Inner projections for two particles in a two-dimensional trap, with van der Waals repulsion

Two particles in ℝ² have H = ½(p₁² + p₂² + r₁² + r₂²) + V in oscillator units, with V = 5000/r⁶ at distance r. E is the lowest level with relative angular momentum 5 (as for polarized fermions) and an unexcited centre of mass.

Bounds are rounded outwards (lower ones down, upper ones up). Gaps come from the printed numbers.

Write the state as f(r) times the free r⁵ exp(−r²/4). On f, H = 7 + K + V, and means ⟨…⟩ have the weight r¹¹ exp(−r²/2). Here Krᵏ = k rᵏ − k(k + 10) rᵏ⁻², so Kr = −11/r + r and Kr² = −24 + 2r². Its levels are 0, 2, 4, 6, … ⟨Krᵏ⟩ = 0 and ⟨r⟩ = μ = (693/256)√(π/2) ≈ 3.392761 give ⟨r⁻¹⟩ = (1/11)μ, ⟨r²⟩ = 12, ⟨r³⟩ = 13μ, ⟨r⁴⟩ = 168, ⟨r⁵⟩ = 195μ, ⟨r⁶⟩ = 2688, ⟨r⁷⟩ = 3315μ, ⟨r⁸⟩ = 48384, ⟨r⁹⟩ = 62985μ and ⟨r¹⁰⟩ = 967680.

Schwarz's inequality gives V ≥ |g⟩⟨g|/⟨g²/V⟩ for any g. Choosing g = (K − ε)f makes this weaker repulsion solvable: it lifts as many of K's levels above ε as the quadratic form G = ⟨fg⟩ + ⟨g²/V⟩ has negative directions. Try f = 1, with Kf = 0 and 1/V = r⁶/5000:
⟨r⁶f²⟩ = ⟨r⁶⟩ = 2688.
So G = (336/625)ε² − ε, negative from 0 to 1.860. Hence E − 7 ≥ 1.860.

At ε = 2.026, two levels must be lifted:
f = 1 − 0.262r + 0.00372r²
g ≈ 2.882/r − 2.11528 + 0.268812r − 0.00009672r² (used unrounded)
⟨fg⟩ ≈ −0.04836
⟨g²/V⟩ ≈ 0.04587;
f = 1 − 1.04r + 0.258r²
g = 11.44/r − 8.218 + 1.06704r − 0.006708r²
⟨fg⟩ ≈ −0.637093
⟨g²/V⟩ ≈ 0.636560.
G ≈ [[−0.00249, −8.63×10⁻⁵], [−8.63×10⁻⁵, −0.000533]] is negative definite, so E − 7 ≥ 2.026. Bazley's projection on 1, 2, 4, 8 and 16 of K's eigenfunctions gives 1.860, 1.942, 2.019, 2.03346 and 2.0339427.

Building f from the first n of 1, r, r², …, with Rayleigh–Ritz in the same, encloses E − 7. Gaps are relative to V's shift of this level, about 2.03.
n | lower | upper | gap | time
2 | 1.86 | 2.98 | 55% | 9 ms
3 | 2.026 | 2.073 | 2.3% | 10 ms
4 | 2.030 | 2.045 | 0.74% | 10 ms
6 | 2.0334 | 2.0352 | 0.089% | 20 ms
8 | 2.03381 | 2.03404 | 0.011% | 30 ms
12 | 2.033941 | 2.033957 | 0.00079% | 70 ms
16 | 2.0339483 | 2.0339495 | 5.9×10⁻⁵% | 90 ms
24 | 2.033948813 | 2.033948826 | 6.4×10⁻⁷% | 0.23 s
So 9.033948813 ≤ E ≤ 9.033948826.